Free energy of a spin-1/2 Heisenberg cluster on an open chain of 11

Quantum spins a, b, c, d, e, f, g, h, i, j, k of size 1/2 have H = ΣJ S·S′ = a·b + c·d + e·f + g·h + i·j + 3 (b·c + d·e + f·g + h·i + j·k). With ħ and Boltzmann's constant 1, bound F = −T ln Z at T = 2.

Bounds are rounded outwards (lower ones down, upper ones up), and the gaps between them come from the printed numbers.

There are 2¹¹ = 2048 states. With X = S(S + 1) = 3/4, the means mₙ of Hⁿ over them are m₁ = 0, m₂ = ΣJ²XX′/3 = (5×(3/4)² + 5×9×(3/4)²)/3 = 75/8 and, with no triangles, m₃ = −ΣJ³XX′/6 = −(5×(3/4)² + 5×27×(3/4)²)/6 = −105/8. Exact integer traces give the next ones as 7887/32, −33585/32, 367491/32, −2632749/32.

Adding angular momenta, a·b ≥ −3/4, 3 b·c ≥ −9/4, c·d ≥ −3/4, 3 d·e ≥ −9/4, e·f ≥ −3/4, 3 f·g ≥ −9/4, g·h ≥ −3/4, 3 h·i ≥ −9/4, i·j ≥ −3/4 and 3 j·k ≥ −9/4, so H ≥ −15. Parallel spins give the ceiling 5.

Z/2048 is the mean over the spectrum of φ(x) = exp(−(1/2)x), whose derivatives alternate in sign. A Gauss, Radau or Lobatto rule replaces the spectrum by a few weighted nodes with the same first K moments. It fixes none, one or both of those two ends as nodes, and the others are the roots of an orthogonal polynomial. By Hermite's remainder it overestimates Z if it has a node at −15, and otherwise underestimates it.
K = 2: Radau gives (1/25) φ(−15) + (24/25) φ(5/8) ≈ 72.32 + 0.70, so F ≥ −23.831.
   Radau gives (8/11) φ(−15/8) + (3/11) φ(5) ≈ 1.8572 + 0.0224, so F ≤ −16.511.
K = 3: Lobatto gives 0.011735 φ(−15) + 0.7651 φ(−43/35) + 0.2232 φ(5) ≈ 21.22 + 1.41 + 0.02, so F ≥ −21.490.
   Gauss, from the roots of 40x² + 56x − 375, gives 0.3886 φ(−3.841) + 0.6114 φ(2.441) ≈ 2.652 + 0.180, so F ≤ −17.331.
K = 4: Radau, from the roots of 3460x² + 856x − 29945, gives 0.0033879 φ(−15) + 0.46874 φ(−3.0682) + 0.5279 φ(2.821) ≈ 6.125 + 2.174 + 0.129, so F ≥ −19.513.
   Radau, from the roots of 3620x² + 17032x − 11505, gives 0.2034 φ(−5.304) + 0.65997 φ(0.5992) + 0.13665 φ(5) ≈ 2.885 + 0.489 + 0.011, so F ≤ −17.687.
K = 5: Lobatto, from the roots of 1216700x² + 4174480x − 5771247, gives 0.0012198 φ(−15) + 0.2712 φ(−4.488) + 0.6093 φ(1.057) + 0.1183 φ(5) ≈ 2.205 + 2.558 + 0.359 + 0.010, so F ≥ −18.521.
   Gauss, from the roots of x³ + 4.1470x² − 20.484x − 25.754, gives 0.096653 φ(−6.6461) + 0.55598 φ(−1.0821) + 0.34737 φ(3.5811) ≈ 2.682 + 0.955 + 0.058, so F ≤ −17.863.
K = 6: Radau, from the roots of x³ + 2.59146x² − 20.8690x − 12.2905, gives 0.0004498 φ(−15) + 0.141464 φ(−5.81621) + 0.55664 φ(−0.55855) + 0.3014 φ(3.783) ≈ 0.8133 + 2.5919 + 0.7360 + 0.0455, so F ≥ −18.114.
   Radau, from the roots of x³ + 8.0343x² − 2.1947x − 38.108, gives 0.04904 φ(−7.673) + 0.4102 φ(−2.416) + 0.4537 φ(2.055) + 0.08703 φ(5) ≈ 2.274 + 1.373 + 0.162 + 0.007, so F ≤ −17.927.

Twenty traces took 4 s. Gaps are relative to −T ln 2048 − F, which is 2.72 at the last row's midpoint, and K = 11 is skipped.
K | F ≥ | F ≤ | gap
6 | −18.114 | −17.927 | 6.9%
7 | −18.007 | −17.955 | 1.9%
8 | −17.973 | −17.961 | 0.44%
9 | −17.9670 | −17.9642 | 0.10%
10 | −17.96526 | −17.96474 | 0.019%
12 | −17.964884 | −17.964867 | 0.00063%
13 | −17.9648720 | −17.9648698 | 8.1×10⁻⁵%
For the lower bound at K = 6, the floor −11.47 from a certified diagonalization gives −18.011.

Lieb's coherent-state bounds put Z/2048 between those of classical spins of lengths S and S + 1. On this tree they are products of sinh(u)/u over bonds, where u is |J|/T times the two lengths. The shorter spins have u = 1/8 (×5), 3/8 (×5) and the longer ones 9/8 (×5), 27/8 (×5), so −31.92 ≤ F ≤ −15.50.

The susceptibility has χT = tr M²e^(−H/T)/Z, with M = ΣSᶻ. The same rules bound that trace, on the spectrum weighted by M², and it is divided by the opposite bound on Z. The mean of M² over all states is ΣX/3 = 11/4, that of M²H is (2/9)ΣJXX′ = 5/2, and higher powers of H give 779/32, 935/32, 62933/128, −8395/128. With K = 12:
T | F ≥ | F ≤ | χT ≥ | χT ≤
8 | −61.616 | −61.615 | 2.428 | 2.429
4 | −31.790 | −31.789 | 2.096 | 2.097
2 | −17.965 | −17.964 | 1.471 | 1.472
1 | −12.91 | −12.88 | 0.64 | 0.67
1/2 | −12.73 | −11.78 | 0.03 | 3.31